Lattice gas on the stretched triangular lattice, with a hard core, V₃, V₄ and V₅

The infinite stretched triangular lattice consists of the integer points (x, y) with x + y even, with metric R² = x² + 5y². Each site has an occupation n = 0 or 1, and H = Σ V nᵢnⱼ, counting each pair once, with couplings labelled by symmetry class. No two particles may form a pair of class 1 or 2.

class | R² | example | pairs per site
1 | 4 | (0,0) to (2,0) | 1
2 | 6 | (0,0) to (1,1) | 2
3 | 14 | (0,0) to (3,1) | 2
4 | 16 | (0,0) to (4,0) | 1
5 | 20 | (0,0) to (0,2) | 1

Bound the least energy per site E₀ at each density θ from 0 to close packing, for (V₃, V₄, V₅) = (8, −3, −3), (12, 1, −5), (6, 3, 1) and (4, 2, 1).

With spatial averages θ = ⟨n⟩ and P = ⟨nᵢnⱼ⟩, the energy per site is E = 2V₃P₃ + V₄P₄ + V₅P₅. An inequality that holds in every state of a small cluster can be averaged over all the cluster's symmetry images. That makes it a linear constraint on these moments in any configuration, periodic or not. Below, a, b, c, … are the values on a cluster's sites, in order, and brackets give the classes of their pairs. Coexisting domains of two structures attain the chord between their points (θ, E). Kanamori's method proves a chord to be E₀ by writing E minus the chord as a sum of nonnegative terms.

For (8, −3, −3), E = 16P₃ − 3P₄ − 3P₅. A search of periodic cells suggests these structures, with moments (θ, P₃, P₄, P₅):
I: the empty lattice; (0, 0, 0, 0); E = 0
II: particles only where x ≡ 0 mod 4 (4-site cell); (1/4, 0, 1/4, 1/4); E = −3/2
III: particles only where x ≡ 0 mod 3 (3-site cell); (1/3, 1/3, 0, 1/3); E = 13/3

On the pair a (0,0), b (0,2) [in class 5], L₁ = ⟨b(1−a)⟩ = θ − P₅ ≥ 0.
On the triangle a (0,0), b (4,0), c (1,1) [ac excluded; bc in class 3; ab in 4], the integer N = a−b+c has ⟨N⟩ = θ and ⟨N²⟩ = 3θ − 2P₃ − 2P₄, so N(N−1) ≥ 0 gives L₂ = θ − P₃ − P₄ ≥ 0.
Chord I–II is exact, as E + 6θ = 3L₁ + 3L₂ + 19P₃ ≥ 0.
On the parallelogram a (0,0), b (2,0), c (−1,1), d (1,1) [ab, ac, ad, bd, cd excluded; bc in 3], N = a+b+c+d has ⟨N⟩ = 4θ and ⟨N²⟩ = 4θ + 2P₃, so (N−1)(N−2) ≥ 0 gives L₃ = 1 − 4θ + P₃ ≥ 0.
Chord II–III is exact, as E − (70θ − 19) = 3L₁ + 3L₂ + 19L₃ ≥ 0.
Also 1/3 − θ = (1/3)L₂ + (1/3)L₃ + (1/3)P₄, so III is close-packed.

So at chemical potential μ the ground state has θ = 1/4 for −6 < μ < 70. A linear program at fixed θ also bounds E₀, starting from the range that the one-site moment leaves each term alone (Fréchet's inequalities). The table gives its bound at the θ of II and III as larger clusters are admitted, and the worst gap there, relative to |E| = 13/3 of III.

θ | 1/4 | 1/3 | gap
each term alone (Fréchet) | −3/2 | −2 | 146%
plus L on ≤ 3 sites | −3/2 | −2 | 146%
plus L on ≤ 4 sites | −3/2 | 13/3 | 0

For (12, 1, −5), E = 24P₃ + P₄ − 5P₅. The candidates are:
I: θ = 0, E = 0
IV: particles only where x ≡ 0 mod 5 (5-site cell); (1/5, 0, 0, 1/5); E = −1
II: θ = 1/4, E = −1
III: θ = 1/3, E = 19/3

Chord I–IV is exact, as E + 5θ = 5L₁ + 24P₃ + P₄ ≥ 0.
On a (−2,0), b (0,0), c (2,0), d (−1,1), e (1,1) [ab, ad, bc, bd, be, ce, de excluded; ae, cd in 3; ac in 4], N = a+b+c+d+e has ⟨N⟩ = 5θ and ⟨N²⟩ = 5θ + 4P₃ + 2P₄, so (N−1)(N−2) ≥ 0 gives L₄ = 1 − 5θ + 2P₃ + P₄ ≥ 0.
Chord IV–II is exact, as E + 1 = 5L₁ + L₄ + 22P₃ ≥ 0.
Chord II–III is exact, as E − (88θ − 23) = 5L₁ + 22L₃ + L₄ ≥ 0.
So θ = 1/5 for −5 < μ < 0 and θ = 1/4 for 0 < μ < 88.

For (6, 3, 1), E = 12P₃ + 3P₄ + P₅. The candidates are:
I: θ = 0, E = 0
V: particles only where 5x − y ≡ 0 mod 12 (6-site cell); (1/6, 0, 0, 0); E = 0
IV: θ = 1/5, E = 1/5
VI: particles only at (0,0), with periods (4,0), (2,2) (4-site cell); (1/4, 0, 1/4, 0); E = 3/4
III: θ = 1/3, E = 13/3

Chord I–V is exact, as E = 12P₃ + 3P₄ + P₅ ≥ 0.
On a (−2,0), b (0,0), c (2,0), d (−1,1), e (1,1), f (3,1), g (0,2), k (2,2), add these lines, whose means follow the arrows:
  −(b + c + d + e + f + k) → −6θ
  bf + cd + dk + fg → 4P₃
  ac + df → 2P₄
  ck → P₅
  bk − ag → 0, in a further class 6, with R² = 24
Over 28 allowed states the least sum is −1, so L₅ = 1 − 6θ + 4P₃ + 2P₄ + P₅ ≥ 0.
Chord V–IV is exact, as E − (6θ − 1) = L₅ + 8P₃ + P₄ ≥ 0.
Chord IV–VI is exact, as E − (11θ − 2) = L₄ + L₅ + 6P₃ ≥ 0.
On a (1,−1), b (0,0), c (4,0), d (1,1) [ab, bd excluded; ac, cd in 3; bc in 4; ad in 5], N = a+b−c+d has ⟨N⟩ = 2θ and ⟨N²⟩ = 4θ − 4P₃ − 2P₄ + 2P₅, so N(N−1) ≥ 0 gives L₆ = θ − 2P₃ − P₄ + P₅ ≥ 0.
Chord VI–III is exact, as E − (43θ − 10) = 6L₃ + 4L₄ + L₆ ≥ 0.
So θ = 1/6 for 0 < μ < 6, θ = 1/5 for 6 < μ < 11 and θ = 1/4 for 11 < μ < 43. At θ = 1/3 the linear program's bound, with Fréchet's inequalities always kept, drops from 13/3 to 4 without L₆. No other single L matters there.

For (4, 2, 1), E = 8P₃ + 2P₄ + P₅. The candidates are:
I: θ = 0, E = 0
V: θ = 1/6, E = 0
VI: θ = 1/4, E = 1/2
III: θ = 1/3, E = 3

Chord I–V is exact, as E = 8P₃ + 2P₄ + P₅ ≥ 0.
Chord V–VI is exact, as E − (6θ − 1) = L₅ + 4P₃ ≥ 0.
Chord VI–III is exact, as E − (30θ − 7) = 4L₃ + 3L₄ + L₆ ≥ 0.
So θ = 1/6 for 0 < μ < 6 and θ = 1/4 for 6 < μ < 30. At θ = 1/3 the linear program's bound drops from 3 to 8/3 without L₆. No other single L matters there.

The searches whose results were kept took 0.08 s, with candidate clusters and inequalities already listed.